Bounds on the magnetization curve of the mixed-spin (1/2, 1) Heisenberg antiferromagnet on a bond-depleted triangular lattice, J = (1/4, 1)

Spins 1/2 (A sites) and 1 (B sites) sit on an infinite triangular lattice with 1/4 of its bonds removed. Its 2D cell has four sites (A, B1 to B3), and B1(0,−1) is B1 shifted by (0,−1) cells. Each cell's nine bonds form two symmetry classes:
class 1, J₁ = 1/4: B1–B2, B1–B3, B2–B3 (making triangles)
class 2, J₂ = 1: A–B1, A–B1(0,−1), A–B2, A–B2(−1,0), A–B3(−1,0), A–B3(0,−1) (making a connected net)
H = Σ J Sᵢ·Sⱼ − h Σ Sᶻᵢ counts each bond once, with ħ = 1. Bound the ground-state energy per site e at every h ≥ 0, and the field h* at which all spins become polarized.

Decimal bounds and ranges are rounded outwards (lower ends down, upper ends up). Gaps and the trial energy's size come from the rounded bounds.

Let c₁, c₂ be the mean of ⟨S·S⟩ over each class, and m that of ⟨Sᶻ⟩, which by site letter is m = (1/4)m(A) + (3/4)m(B). Then e = (3/16)c₁ + (3/2)c₂ − hm. A piece with total spin T has Tᶻ ≤ T, so any rising line under its levels, plotted against T, is an operator inequality in Tᶻ. Averaged over the piece's symmetry copies, it holds for these means in any state. S₁, S₂, … are a piece's spins as listed, and a sum of spins shares its letter with its quantum number.

The bond B1–B2 has levels −2, −1, 1 at T = 0, 1, 2, so c₁ ≥ max[−2, 2m(B) − 2, 4m(B) − 3].
The bond A–B1 has levels −1, 1/2 at T = 1/2, 3/2, so c₂ ≥ max[−1, (3/2)m(A) + (3/2)m(B) − 7/4].
(a) On the six-arm star {A, B1, B2, B1(0,−1), B2(−1,0), B3(−1,0), B3(0,−1)}, K = S₂+…+S₇ and T = S₁+K give S₁·K = (1/2)T(T+1) − (1/2)K(K+1) − 3/8. Its lowest level for each T is −1, −3/2, −2, −5/2, −3, −7/2, 3 at T = 1/2, 3/2, 5/2, 7/2, 9/2, 11/2, 13/2, and Tᶻ averages to m(A) + 6m(B). So
  6c₂ ≥ max[−7/2, (13/2)m(A) + 39m(B) − 157/4].
(b) On the triangle {A, B1, B2}, T = S₁+S₂+S₃ gives S₁·S₂ + S₁·S₃ + S₂·S₃ = (1/2)T(T+1) − 19/8. Its lowest level for each T is −2, −1/2, 2 at T = 1/2, 3/2, 5/2, and Tᶻ averages to m(A) + 2m(B). So
  c₁ + 2c₂ ≥ max[−2, (3/2)m(A) + 3m(B) − 11/4, (5/2)m(A) + 5m(B) − 17/4].
(c) On the tailed triangle {A, B1(0,−1), B1, B2}, K = S₃+S₄, L = S₂+K and T = S₁+L give 2S₁·L + S₃·S₄ = T(T+1) − L(L+1) + (1/2)K(K+1) − 11/4. Its lowest level for each T is −4, −4, −3, 4 at T = 1/2, 3/2, 5/2, 7/2, and Tᶻ averages to m(A) + 3m(B). So
  c₁ + 6c₂ ≥ max[−4, m(A) + 3m(B) − 11/2, 7m(A) + 21m(B) − 41/2].

Minimizing e under these, with c₁ ≤ 1, c₂ ≤ 1/2, |m(A)| ≤ 1/2 and |m(B)| ≤ 1, gives a broken line:
h | optimal c₁, c₂ | optimal m(A), m(B) | e ≥
0 to 3/4 | −1/2, −7/12 | −1/2, 11/18 | −31/32 − (1/3)h
3/4 to 9/11 | −1/3, −7/12 | −1/2, 2/3 | −15/16 − (3/8)h
9/11 to 15/13 | 2/3, −7/12 | −1/3, 11/12 | −3/4 − (29/48)h
15/13 to 21/4 | 187/213, −7/12 | −151/426, 413/426 | −807/1136 − (136/213)h
21/4 to 7 | 1, −7/12 | −17/70, 197/210 | −11/16 − (9/14)h
above 7 | 1, 1/2 | 1/2, 1 | 15/16 − (7/8)h
As e is concave in h, and its slope is at least −7/8, only the corners need proof, each by a positive combination of the inequalities. For example:
  h = 0: e = (3/8)c₂ + (3/16)(c₁ + 6c₂) ≥ −7/32 − 3/4 = −31/32
  h = 15/13: e = (15/208)(c₁ − 4m(B)) + (33/26)c₂ + (3/52)(2c₁ + 4c₂ − 5m(A) − 10m(B)) ≥ −45/208 − 77/104 − 51/104 = −301/208
  h = 7: e = (1/16)(−c₁) + (1/4)(c₁ + 6c₂ − 7m(A) − 21m(B)) ≥ −1/16 − 41/8 = −83/16

Trial states give upper bounds. In the cone state the spins have azimuth 0° at A, 180° at B1, 180° at B2, 180° at B3 in every cell, and one polar angle θ. So e ≤ −(9/16) sin²θ + (15/16) cos²θ − (7/8)h cos θ, which is least at cos θ = (7/24)h, up to 1.
State 1 has A down and the rest up: c₁ = 1, c₂ = −1/2 and m = 5/8, so e ≤ −9/16 − (5/8)h.
State 2 has all spins up: c₁ = 1, c₂ = 1/2 and m = 7/8, so e ≤ 15/16 − (7/8)h.

The pieces are added one at a time below. Gaps are relative to 0.562, the size of the trial energy at h = 0. The last column is what the inequalities allow once e is at most the trial energy, before that is rounded.
h | e ≥ from bonds | with (a) | with (b) | with (c) | e ≤ | gap | m over its saturated value
0 | −1.875 | −1.250 | −1.032 | −0.969 | −0.562 (state 1) | 72% | ≤ 0.76
1 | −2.063 | −1.507 | −1.355 | −1.355 | −1.187 (state 1) | 30% | 0.25 to 0.77
2 | −2.563 | −2.063 | −1.992 | −1.988 | −1.812 (state 1) | 31% | 0.54 to 0.78
3 | −3.188 | −2.730 | −2.638 | −2.626 | −2.437 (state 1) | 34% | 0.62 to 0.79
4 | −3.813 | −3.396 | −3.288 | −3.265 | −3.062 (state 1) | 36% | 0.65 to 0.81
5 | −4.438 | −4.063 | −3.938 | −3.903 | −3.687 (state 1) | 38% | 0.66 to 0.86
6 | −5.063 | −4.730 | −4.588 | −4.545 | −4.312 (state 2) | 41% | 0.67 to 1.00

Above h = 7 the lower bound equals the polarized state's energy, so h* ≤ 7. The cone is lower than that state up to h = 24/7. Small tilts εu, with u = 6, −1, −1, −1 on A, B1, B2, B3, do better. As Σ(uᵢ − uⱼ)² is 0 and 294 by class, they change a cell's energy by ε²/2 times hΣSᵢuᵢ² − ΣJSᵢSⱼ(uᵢ − uⱼ)² = 21h − 147, which is negative for h < 7. So h* = 7 exactly.